Bottom of the lowest band, from local energies, in a hexagonal lattice with space group P3m1

A particle in the infinite continuum has H = −∇² + V, where

V = −0.2 C₁ + 0.1 C₂
C₁ = cos z
C₂ = sin(x + z) − sin(y − z) − sin(x − y − z)

The coordinates are the phases bᵢ·r of the cell's reciprocal basis, so ∇² = ∂x² + ∂x∂y + ∂y² + 0.25∂z², with energies in units of ħ²b₁²/2m. Reciprocal vectors G = (h, j, l) have integer entries, and |G|² = h² + hj + j² + 0.25l². Bound the least energy E₀, which is measured from V's mean.

Bounds are rounded outwards (lower ones down, upper ones up). Percentages come from the printed numbers.

Term by term V ≥ −(0.2×1 + 0.1×3) = −0.5, and subdividing the cell proves V ≥ v = −0.484. To improve on E₀ ≥ −0.484, write H = (∇ + ∇S)†·(∇ + ∇S) + ε, with S real and periodic. Here ε = V + ∇²S − |∇S|² is the local energy of exp(−S). The first term is nonnegative and annihilates exp(−S), so min ε ≤ E₀ ≤ max ε (Barta).

Build S from C₁ and C₂. Each symmetrized wave C below has −∇²C = tC, so its coefficient in ∇Cᵢ·∇Cⱼ is that in CᵢCⱼ times (tᵢ + tⱼ − t)/2.

wave | t | size at most
C₁ | 0.25 | 1
C₂ | 1.25 | 3
C₃ = sin x − sin y − sin(x − y) | 1 | 3
C₄ = cos 2z | 1 | 1
C₅ = sin(x + 2z) − sin(y − 2z) − sin(x − y − 2z) | 2 | 3
C₆ = cos(x − 2z) + cos(y + 2z) + cos(x − y + 2z) | 2 | 3
C₇ = cos(2x − y) + cos(x − 2y) + cos(x + y) | 3 | 3
C₈ = cos(2x + 2z) + cos(2y − 2z) + cos(2x − 2y − 2z) | 5 | 3

C₁² = 1/2 + (1/2) C₄, so |∇C₁|² = 1/8 − (1/8) C₄
C₁C₂ = (1/2) C₃ + (1/2) C₅, so ∇C₁·∇C₂ = (1/8) C₃ − (1/8) C₅
C₂² = 3/2 − C₆ + C₇ − (1/2) C₈, so |∇C₂|² = 15/8 − (1/4) C₆ − (1/4) C₇ + (5/8) C₈

For S = s₁C₁ + s₂C₂, ε has mean −0.125 s₁² − 1.875 s₂², and its terms include C₁ times −0.2 − 0.25 s₁ and C₂ times 0.1 − 1.25 s₂.

The coefficients −0.8 and 0.08 would make ∇²S cancel V. Tuned for a term-by-term estimate, S = −0.26 C₁ + 0.08 C₂ gives
ε = −0.02045 − 0.135 C₁ + 0.0052 C₃ + 0.00845 C₄ − 0.0052 C₅ + 0.0016 C₆ + 0.0016 C₇ − 0.004 C₈.
The waves add up to at most 0.19625 in size, so E₀ ≥ −0.2167.

Tuned for the true minimum, S = −0.37 C₁ + 0.081 C₂ gives
ε = −0.029414375 − 0.1075 C₁ − 0.00125 C₂ + 0.0074925 C₃ + 0.0171125 C₄ − 0.0074925 C₅ + 0.00164025 C₆ + 0.00164025 C₇ − 0.004100625 C₈.
At (0, π, 0), ε ≈ −0.1354, and subdivision proves −0.1369 ≤ ε ≤ 0.108 everywhere.

Since min ε is concave in S, it can be maximized numerically, and then proved by subdivision. The listed waves join S in order of their terms' sizes in the last ε above. The shortfall is measured from the upper end of −0.07766 ≤ E₀ ≤ −0.07765, which Ritz's method and a Schur complement give in 749 fully symmetric functions (the ground state is positive, so it has that symmetry).

waves in S | rounded coefficients of C₁, C₂ | E₀ ≥ | relative shortfall | time
C₁ and C₂ | −0.37, 0.081 | −0.1369 | 76% | 52 ms
+ C₃, C₅ | −0.48, 0.071 | −0.1109 | 43% | 64 ms
+ C₄, C₆, C₇, C₈ | −0.62, 0.077 | −0.0879 | 13% | 1.2 s
+ 8 more from the previous row's ε | −0.68, 0.077 | −0.0816 | 5.1% | 1.3 s
+ 16 more from the previous row's ε | −0.70, 0.078 | −0.0789 | 1.6% | 0.9 s

Add one wave to C₁ and C₂ and optimize again. C₃ with a rounded coefficient of 0.018 gives E₀ ≥ −0.1112 (removing 43% of the shortfall), C₄ with 0.036 gives −0.1206 (28%), C₅ with −0.0088 gives −0.1130 (40%), C₆ with −0.0017 gives −0.1282 (15%), C₇ with −0.0012 gives −0.1283 (15%) and C₈ with −0.0014 gives −0.1213 (26%).

Second-order perturbation theory gives −0.2²×(1/2)/0.25 − 0.1²×(3/2)/1.25 ≈ −0.09200, which is provably too low, by about 18% of |E₀|.